First hole band in a continuum model of twisted bilayer MoTe₂ at 4.5°, with a 2 meV bias

Take a moiré period of 4.5 nm and a mass of 0.6 mₑ, rounded so that a wave p = (h, j), in reciprocal vectors 60° apart, costs 165|p|² = 165(h² + hj + j²) meV. Summing over g = (1, 0), (−1, 1), (0, −1), and with illustrative couplings, one valley's holes see −22 Σ cos(g·r + 108°) + 1 in layer 1 and −22 Σ cos(g·r − 108°) − 1 in layer 2. Tunnelling out of layer 2 multiplies by −24 Σ exp(iq·r), over q = (−1/3, −1/3), (2/3, −1/3), (−1/3, 2/3). Bloch vector k has p = k + G + K in layer 1 and k + G − K in layer 2, with K = (1/3, 1/3). G is any reciprocal vector. With bands E₁(k) ≤ E₂(k) ≤ …, bound the first one's width W and the gap Δ = min E₂ − max E₁, and test whether the band is topological.

Bounds not marked as approximate are rounded outwards (lower ones down, upper ones up), scaled squared distances up and margins down. Percentages and bounds on W and Δ come from the printed numbers.

The potential is at least −65.6 and the tunnelling at most 72 in norm, so H ≥ 165|p|² − 137.6. Using that on the waves beyond a cutoff, in the Schur complement, gives a lower matrix to set against Ritz's. At Γ and ±K, combine each wave with its turns by 120°, which takes (1, 0) to (−1, 1), and by 240°, weighted by 1, ωᵐ and ω²ᵐ, with ω = exp(2πi/3). H conserves this rotation index m, and the waves with |p|² ≤ 1/3 give these small matrices:

k | m | layer: diagonal entry | size of coupling | lowest level ≤ | with more waves
Γ | 0 | 1: 55 + 1 − 22 cos 108° ≈ 62.80; 2: 55 − 1 − 22 cos 108° ≈ 60.80 | 48 | 13.8 | [11.8, 11.9]
Γ | 1 | 1: 55 + 1 − 22 cos 228° ≈ 70.721; 2: 55 − 1 − 22 cos 228° ≈ 68.721 | 24 | 45.8 | [36.9, 37.0]
Γ | 2 | 1: 55 + 1 − 22 cos 348° ≈ 34.48; 2: 55 − 1 − 22 cos 348° ≈ 32.48 | 24 | 9.5 | [8.8, 8.9]
K | 0 | 1: 55 + 1 − 22 cos 108° ≈ 62.80; 2: −1 | 24√3 | −21.4 | [−24.7, −24.6]
K | 1 | 1: 55 + 1 − 22 cos 348° ≈ 34.48 | – | 34.5 | [24.4, 24.5]
K | 2 | 1: 55 + 1 − 22 cos 228° ≈ 70.72 | – | 70.8 | [56.0, 56.1]
−K | 0 | 1: 1; 2: 55 − 1 − 22 cos 108° ≈ 60.80 | 24√3 | −20.3 | [−23.4, −23.3]
−K | 1 | 2: 55 − 1 − 22 cos 348° ≈ 32.48 | – | 32.5 | [22.6, 22.7]
−K | 2 | 2: 55 − 1 − 22 cos 228° ≈ 68.72 | – | 68.8 | [54.4, 54.5]

In the whole zone |k| ≤ 1/√3, and one lower matrix serves for all levels below 26 if the omitted waves lie higher:

waves | omitted waves at least | upper − lower for E₁ and E₂ at the corners
24 | 165(√(13/3) − 1/√3)² − 137.6 ≈ 236 | up to about 0.38
42 | 165(√(19/3) − 1/√3)² − 137.6 ≈ 483 | up to about 0.0048

The rotations and a mirror with complex conjugation leave 1/6 of the zone, a triangle with corners Γ = (0, 0), K′ = (2/3, −1/3) and K = (1/3, 1/3) (K′ is equivalent to −K). Cut it into cells, and let μ ≤ E₁ be the lower matrix's least eigenvalue. For any point c, μ − 165|k − c|² is concave in k, so its least value at the corners bounds the whole cell. With rounded entries, four triangles give E₁ ≥ −30.8:

corners | μ there | c | 165 × squared distance to c | least difference
Γ, (1/3, −1/6), (1/6, 1/6) | 8.8, −14.4, −15.1 | (0.25, 0.01) | 10.8, 3.9, 3.1 | −18.3
(1/6, 1/6), (1/3, −1/6), K | −15.1, −14.4, −24.7 | (0.33, 0.15) | 4.0, 16.4, 5.7 | −30.8
(1/3, −1/6), (1/2, 0), K | −14.4, −20.4, −24.7 | (0.33, 0.15) | 16.4, 4.3, 5.7 | −30.8
(1/3, −1/6), K′, (1/2, 0) | −14.4, −23.4, −20.4 | (0.6, −0.2) | 10.5, 2.2, 5.0 | −25.6

From above, freeze each cell's lowest state at its centre. Its energy is convex in k, so the corners prove E₁ ≤ 12.4:

corners | frozen state's energy there
Γ, (1/6, −1/12), (1/6, 1/6) | 12.4, 1.6, −10.6
(1/6, −1/12), (1/3, −1/6), (1/6, 1/6) | −1.1, −10.0, −5.7
(1/6, 1/6), (1/3, −1/6), K | −13.9, 2.3, −19.3
(1/3, −1/6), K′, K | −10.2, −12.5, 1.1

E₂ is bounded from below like E₁, after adding to the lower matrix a large multiple of the projector on the centre's lowest state, which has rank one. Conversely, E₁ ≤ −24.602 at K, E₁ ≥ 8.818 at Γ and E₂ ≤ 11.874 at Γ, so Δ ≤ 3.056 and W ≥ 33.420. The slack is the distance to that, as a share of it. Now bisect the worst cell repeatedly, each half keeping its parent's bound if that is better. Here the corner values and distances aren't rounded.

triangles, at most | min E₁ ≥ | max E₁ ≤ | min E₂ ≥ | W ≤ | slack | time
4 | −30.5 | 12.4 | 2.2 | 42.9 | 28% | 0.1 s
16 | −24.640 | 8.832 | 10.330 | 33.472 | 0.16% | 0.5 s
64 | −24.640 | 8.832 | 11.873 | 33.472 | 0.16% | 1.1 s

So 33.420 ≤ W ≤ 33.472 and 3.041 ≤ Δ ≤ 3.056 meV. The band is isolated, with Δ/W ≥ 0.090, and has m = 2, 0 and 0 at Γ, K and −K. Up to sign, their sum is the Chern number modulo 3, so it isn't zero.

As the bias (half of which is added to layer 1, and half taken from the last layer) varies from its 2 meV, these are the lowest state's m and the least margin by which it lies below the next:

bias | Γ | K | −K
0 | 2, by 3.0 | 0, by 47 | 0, by 47
5 | 2, by 3.1 | 0, by 51 | 0, by 43
15 | 2, by 3.8 | 0, by 59 | 0, by 36
40 | 2, by 7.5 | 0, by 79 | 0, by 19
80 | 2, by 13 | 0, by 111 | 0, by 0.77